Weighted cluster bounds for the ionic Hubbard model on a chain with four-rings and five sites per cell at n = 1

Spin-½ electrons move on an infinite one-dimensional lattice with sites A, B, C, D and E in each cell. Each cell's bonds, with the far end's cell offset in brackets, are of four types:
  α: A–D, B–E(1)
  β: A–E, B–D(1)
  γ: B–E, A–D(1)
  δ: C–D, C–E
Coordination numbers are 3 for A and B, 2 for C, and 4 for D and E.

  H = −Σ_bonds t T_ij + Σ_sites [(U/2) q_i² + ε q_i],

with T_ij = Σ_σ (c†_iσ c_jσ + h.c.) and q_i = n_i − 1. Here t = 1 and U = 3; ε = 3 on A, B and C; ε = −3 on D and E. There is n = 1 electron per site, and e is the ground-state energy per site. How well do clusters of 2 to 7 sites, and stars, bound e from below?

Bounds are rounded outwards (lower ones down, upper ones up), and levels are rounded down unless marked “about”. Gaps come from the printed numbers.

Single bonds. Sharing each site's terms equally among its bonds writes H − μ Σ q_i, with μ = 3.7, as a sum of two-site operators h.
  α, 2 per cell (1 = A, 2 = D): h = −T_12 + 0.5 q_1² + 0.375 q_2² − (7/30) q_1 − 1.675 q_2. With N = 0 to 4 electrons the lowest levels are 167/60, 0.1944, −1.9337, −1.7870 and −31/30.
  β, 2 per cell (1 = A, 2 = E): the same h as α.
  γ, 2 per cell (1 = B, 2 = E): the same h as α.
  δ, 2 per cell (1 = C, 2 = D): h = −T_12 + 0.75 q_1² + 0.375 q_2² − 0.35 q_1 − 1.675 q_2. The levels are 3.15, 1.575 − 0.025√1961 ≥ 0.4679, −1.7586, −0.45 − 0.05√689 ≥ −1.7625 and −0.9.
A cell has ⟨Σ q_i⟩ = 0, so e ≥ [2 × (−1.9337) + 2 × (−1.9337) + 2 × (−1.9337) + 2 × (−1.7625)]/5 ≥ −3.0255.

Stars. Give each site its own terms, with μ = 1, and half of each of its bonds. Its neighbours then enter through a single orbital 2, with hopping ½√(Σt²).
  A and B: Σt² = 3 × 1², so h = −√0.75 T_12 + 1.5 q_1² + 2 q_1, with lowest levels −0.5, −0.25 − 0.25√13 ≥ −1.1514, −1.6255, 1.75 − 0.25√61 ≥ −0.2026 and 3.5 for N = 0 to 4.
  C: Σt² = 2 × 1², so h = −√0.5 T_12 + 1.5 q_1² + 2 q_1, with lowest levels −0.5, −1, −1.3636, 1.75 − 0.25√57 ≥ −0.1375 and 3.5 for N = 0 to 4.
  D and E: Σt² = 4 × 1², so h = −T_12 + 1.5 q_1² − 4 q_1, with lowest levels 5.5, 2.75 − 0.25√137 ≥ −0.1762, −3.1785, −1.25 − 0.25√41 ≥ −2.8508 and −2.5 for N = 0 to 4.
So e ≥ [2 × (−1.6255) − 1.3636 + 2 × (−3.1785)]/5 ≥ −2.1944.

Upper bounds come from trial states. Uncorrelated sites, filled at random so as to minimize just the on-site terms, have energy −1.2. A Hartree–Fock state (local spins up to 0.29, a net spin of 0.10 per site) gives e ≤ −1.8247. Matrix-product states of bond dimension 16, 40 and 100 give e ≤ −1.8284, −1.8340 and −1.8385, the last with Sᶻ = 1/2 per cell. A gap is the distance from a lower bound to −1.8385, relative to the energy −1.2 + 1.8385 = 0.6385 gained over the uncorrelated sites.

Anderson's clusters. Averaging a ground state over the lattice's symmetries keeps its energy and gives equivalent terms equal means. The equivalent sites are A ~ B and D ~ E. So if a cluster operator h has the same total coefficient, for each type of term, as one cell of H − μ Σ q_i, then 5e = ⟨h⟩, which is at least the lowest level λ of h over all sectors of particle number and Sᶻ. Each bound has its own best μ, and a cluster's means refer to a mixture of the lowest states of h with the right density. Several clusters (I, II, …) may share h, and then their λ add. In equal sharing, each of them counts once for every symmetric copy that it has per cell. The table gives the lower bound on e when each total is shared equally, and when the shares are optimized. Sites are named by position, so B1 is site B of cell 1.
row | sites | shape | bonds | largest sector | equal weights | optimized | gap | seconds
(a) | A0 C0 E0; A0 D0 D1 | path; path | 1β 1δ; 1α 1γ | 9 | −2.6475 | −2.5653 | 114% | <0.1
(b) | A0 D0 E0; A0 C1 D1 | path; path | 1α 1β; 1γ 1δ | 9 | −2.6475 | −2.5653 | 114% | 0.1
(c) | A0 C0 D0 E0; A0 B0 E0 D1 | 4-ring; 4-ring | 1α 1β 2δ; 2β 2γ | 36 | −2.3384 | −2.2274 | 61% | 0.2
(d) | A0 D0 E0 D1; A0 C0 D0 E0 | star; 4-ring | 1α 1β 1γ; 1α 1β 2δ | 36 | −2.4440 | −2.3475 | 80% | 0.2
(e) | A0 B0 C0 D0 E0 | 4-ring, one dangling site | 1α 1β 1γ 2δ | 100 | −2.2207 | −2.1867 | 55% | 0.1
(f) | A0 C0 D0 E0 D1 | 4-ring, one dangling site | 1α 1β 1γ 2δ | 100 | −2.2964 | −2.2960 | 72% | 0.1
(g) | A0 B0 A1 C1 D1 E1 | three 4-rings, one dangling site | 2α 2β 1γ 2δ | 400 | −2.0066 | −1.8973 | 9.2% | 0.7
(h) | A0 B0 E0 A1 C1 D1 E1 | four 4-rings | 2α 3β 2γ 2δ | 1225 | −2.0005 | −1.8914 | 8.3% | 2
(i) | A0 B0 A1 B1 C1 D1 E1 | three 4-rings, two dangling sites | 2α 2β 2γ 2δ | 1225 | −1.8762 | −1.8752 | 5.7% | 0.9
At equal size, optimized (i) beats (h) despite having fewer bonds.

Number the sites as listed, from 1. Row (a) has bonds β 13, δ 23 in I and α 12, γ 13 in II. Its optimized weights, at μ = 1.45, round to
  h on I = −2 T_13 − 2 T_23 − 0.15 q_1² + 1.5 q_2² + 2.81 q_3² − 0.28 q_1 + 1.55 q_2 − 7.52 q_3.
  h on II = −2 T_12 − 2 T_13 + 3.15 q_1² + 0.1 q_2² + 0.09 q_3² + 3.38 q_1 − 0.69 q_2 − 0.69 q_3.
With 0, 1, 2, … electrons the lowest levels are about 10.41, −0.65, −7.164, −7.159, −7.153, −5.69, −2.09 on I; 1.34, −1.81, −4.32, −5.04, −5.666, −2.18, 5.34 on II. The proved minima give e ≥ [−7.1636 − 5.6656]/5 ≥ −2.5659. A separate certificate, not shown, has less rounded coefficients, and its own minima over all particle numbers give −2.5653.

Row (e) has bonds α 14, β 15, γ 25, δ 34 35. Its optimized weights, at μ = 1.82, round to
  h = −2 T_14 − 2 T_15 − 2 T_25 − 1.19 T_34 − 0.81 T_35 + 2.21 q_1² + 0.79 q_2² + 1.5 q_3² + 0.73 q_4² + 2.27 q_5² + 2.36 q_1 + 1.18 q_3 − 3.19 q_4 − 6.45 q_5.
The levels are about 13.60, 3.90, −2.75, −7.28, −10.930, −10.934, −10.929, −9.81, −7.79, −4.20, 1.40. The proved minimum gives e ≥ −10.9338/5 ≥ −2.1868. A separate certificate with less rounded coefficients gives −2.1867.

Row (g) has bonds α 26 35, β 25 36, γ 15, δ 45 46. Its optimized weights, at μ = 1.76, round to
  h = −0.32 T_26 − 1.68 T_35 − 1.68 T_25 − 0.32 T_36 − 2 T_15 − 1.62 T_45 − 0.38 T_46 + 1.38 q_1² + 0.81 q_2² + 0.81 q_3² + 1.5 q_4² + 2.77 q_5² + 0.23 q_6² + 1.03 q_1 + 0.72 q_2 + 0.73 q_3 + 1.24 q_4 − 8.74 q_5 − 0.78 q_6.
The levels are about 13.30, 0.79, −7.36, −8.55, −9.41, −9.487, −9.486, −9.483, −8.58, −7.10, −5.07, −1.90, 1.70. The proved minimum gives e ≥ −9.4870/5 = −1.8974. A separate certificate with less rounded coefficients gives −1.8973.

Row (i) has bonds α 27 36, β 26 37, γ 16 47, δ 56 57. In its certificate, at μ = 1.64, h is the sum over rows of the coefficient times the average of the operators.
operators | equal share | mean at equal shares (uncertified) | optimized coefficient, rounded
q_i² on A and B, total 3:
  q_1², q_4² | 1/2 | 0.51 | 0.9
  q_2², q_3² | 1/2 | 0.72 | 2.1
q_i on A and B, total 2.72:
  q_1, q_4 | 1/2 | −0.49 | 0.81
  q_2, q_3 | 1/2 | −0.70 | 1.91
The terms that leave no choice add −2(T_27 + T_36)/2 − 2(T_26 + T_37)/2 − 2(T_16 + T_47)/2 − 2(T_56 + T_57)/2 + 1.5 q_5² + 3(q_6² + q_7²)/2 + 1.36 q_5 − 9.28(q_6 + q_7)/2.
The levels are about 12.70, 5.56, −1.06, −5.64, −9.367, −9.376, −9.376, −9.360, −9.10, −8.35, −7.28, −6.04, −4.07, −1.14, 2.30. The proved minimum gives e ≥ −9.3763/5 ≥ −1.8753. A separate certificate with less rounded coefficients gives −1.8752. Equal weights let ⟨q_1⟩ exceed ⟨q_2⟩ by 0.21, and the optimum brings both to about −0.57.

The gap 0.0367 of (i) splits among the terms of H by the difference of their uncertified means:
term | coefficient per site | mean in the bound | in the best trial state | part of the gap
T_ij on α bonds | −0.4 | 0.6216 | 0.6145 | 0.003
T_ij on β bonds | −0.4 | 0.6216 | 0.5482 | 0.029
T_ij on γ bonds | −0.4 | 0.8021 | 0.6700 | 0.053
T_ij on δ bonds | −0.4 | 0.5694 | 0.6054 | −0.014
q_i² on A and B | 0.6 | 0.5951 | 0.5917 | −0.002
q_i² on C | 0.3 | 0.3493 | 0.4334 | 0.025
q_i² on D and E | 0.6 | 0.7496 | 0.7738 | 0.015
q_i on A and B | 1.2 | −0.5690 | −0.5562 | 0.015
q_i on C | 0.6 | −0.3127 | −0.3980 | −0.051
q_i on D and E | −1.2 | 0.7254 | 0.7552 | −0.036

Result: −1.8752 ≤ e ≤ −1.8385, a gap of 5.7%. The lower bound comes from the separate certificate for row (i). The best mean-field energy found, −1.8247, is too high by 0.0138 to 0.0505.